Local-energy lower bounds in the S sector of charges −3, −2, +4 with masses 1, 1, 6

Particles 1, 2 and 3 have charges −3, −2, +4 and masses 1, 1, 6, and move in continuous space. With ħ = 1,
H = p₁²/2 + p₂²/2 + p₃²/12 − 12/r₁ − 8/r₂ + 6/r₁₂,
where r₁ and r₂ are measured from particle 3 and p₃ = −p₁ − p₂.
The S sector has L = 0 and even parity. Its continuum starts at E∞ = −432/7, the 1s energy of the pair (1, 3), whose reduced mass is 6/7. Bound the bottom E₁ of its spectrum from below without knowing any higher level, with gaps relative to the binding energy B = E∞ − E₁.

Bounds and the final range are rounded outwards (lower ends down, upper ends up). Gaps come from the printed numbers.

Barta's inequality. Take φ = exp(−S), which needn't be normalizable. Writing ψ = φf gives ⟨H⟩ = ∫ |φ|² Σᵢ|∇ᵢf|²/(2mᵢ) + ⟨Hφ/φ⟩, so E₁ is at least the infimum of the local energy Hφ/φ = V + Σᵢ(ΔᵢS − |∇ᵢS|²)/(2mᵢ). The poles of the potential V cancel if S's slope in each distance is exactly that pair's reduced mass times its attraction, here (6/7) × 12, (6/7) × 8 and −0.5 × 6. That gives S₀ = (72/7)r₁ + (48/7)r₂ − 3r₁₂ and, with θᵢ the angle at particle i,
Hφ/φ = −687/7 + (216/7) cos θ₁ + (144/7) cos θ₂ − (576/49) cos θ₃.
This is least on a straight line, since a stationary triangle would need all three cosines' coefficients to share a strict sign. With particle 1, 2 or 3 in the middle it is −5889/49, −4881/49 or −1713/49, so E₁ ≥ −5889/49. Dropping the repulsion and p₃² gives −104, which is better. From above, 126 Hylleraas terms give E₁ ≤ −64.734, which sets the scale B ≈ 3.020.

Cubic corrections. Take S = S₀ + P/(ℓ² + r₁² + r₂²) with ℓ = 0.2, where the cubic P leaves those slopes unchanged wherever two particles meet. Hφ/φ is concave in P, so the best P solves a convex problem. Its terms were dropped one at a time, always the one least missed on a sample of triangles. The table admits them in the reverse order, and gives the best bound so far:
term added | E₁ ≥ | gap/B
r₂(r₁² − r₁₂²) | −5889/49 | 18
r₁₂² | −104.9 | 13
r₁³ | −90.2 | 8.4
r₂³ | −87.6 | 7.6
[r₁r₂(r₁ + r₂ − r₁₂) + r₁₂(r₁² + r₂²)/2] | −87.4 | 7.5
r₁(r₂² − r₁₂²) | −86.7 | 7.3
r₁₂³ | −80 | 5.1
r₁² | −78.5 | 4.6
r₂² | −76.9 | 4.0
r₁₂(r₁² − r₂²) | −76.9 | 4.0
With all the terms, ℓ = 0.08 gives −79.2, ℓ = 0.4 gives −77.8 and ℓ = 1 gives −86.4.

Certificates. Clearing denominators turns Hφ/φ − E into a polynomial of degree 11, and its Bernstein coefficients are checked to be nonnegative on boxes of size and shape that cover all triangles, however large. With P's coefficients rounded, which can cost a little,
P = 0.37r₁₂² − 2r₂(r₁² − r₁₂²) proves E₁ ≥ −105.9;
P = 0.33r₁₂² − 2.2r₁³ − 0.96r₂³ − 1.1r₂(r₁² − r₁₂²) proves E₁ ≥ −88.5;
P = 0.498r₁² + 0.383r₂² + 0.138r₁₂² − 4.06r₁³ − 2.62r₂³ − 1.23r₁₂³ − 2.11r₁(r₂² − r₁₂²) − 2.76r₂(r₁² − r₁₂²) + 2.57[r₁r₂(r₁ + r₂ − r₁₂) + r₁₂(r₁² + r₂²)/2] proves E₁ ≥ −76.9. On a few triangles, the local energy of S₀ compares as follows with that for the last P, whose three parts use the unrounded slopes:
r₁, r₂, r₁₂ | Hφ/φ for S₀ | S's three slopes | V | terms linear in S | quadratic term | Hφ/φ
0.07, 0.14, 0.07 | −120 | 10.3, 6.31, −1.72 | −143 | 176 | −106 | −73
0.07, 0.14, 0.21 | −35 | 10.7, 7.29, −1.05 | −200.0 | 221.1 | −66.6 | −45.5
0.07, 0.35, 0.28 | −120 | 10.2, 4.37, 0.0609 | −173 | 183 | −79 | −69
0.14, 0.07, 0.07 | −100 | 8.89, 7.10, −1.82 | −114 | 137 | −86 | −63
0.14, 0.21, 0.28 | −56 | 9.29, 6.01, −0.259 | −102 | 92 | −66 | −76
0.21, 0.28, 0.35 | −63 | 8.32, 5.49, 0.0892 | −69 | 56 | −59 | −72
0.28, 0.35, 0.07 | −120 | 8.48, 5.56, −2.06 | 20 | −2 | −78 | −60
0.35, 0.14, 0.28 | −84 | 6.22, 7.29, −0.394 | −70 | 76 | −57 | −51

What holds the cubic bound down at ℓ = 0.2. The dual optimum (uncertified) is a distribution over the triangles where Hφ/φ is least. Each row merges nearby triangles and shows the heaviest:
weight | r₁, r₂, r₁₂
57% | 0.151, 0.252, 0.342
13% | infinitely large, as 1.00 : 1.00 : ≈ 0 (flat)
12% | 0.0876, 0.0876, ≈ 0 (flat)
11% | infinitely large, as ≈ 0 : 1.00 : 1.00 (flat)
4% | ≈ 0, 0.250, 0.250 (flat)
3% | 0.164, ≈ 0, 0.164 (flat)
< 1% | all others

Higher degrees. Take S = S₀ + P/(ℓ² + r₁² + r₂²)ⁿ, with P of degree 2n + 1 and ℓ from a coarse scan:
n | coefficients | ℓ | E₁ ≥ | gap/B | seconds
1 | 10 | 0.2 | −76.9 | 4.0 | 0.8
2 | 40 | 0.3 | −66.41 | 0.55 | 6
3 | 98 | 0.2 | −65.045 | 0.10 | 30
So −65.045 ≤ E₁ ≤ −64.734. The binding energy lies between 3.019 and 3.331.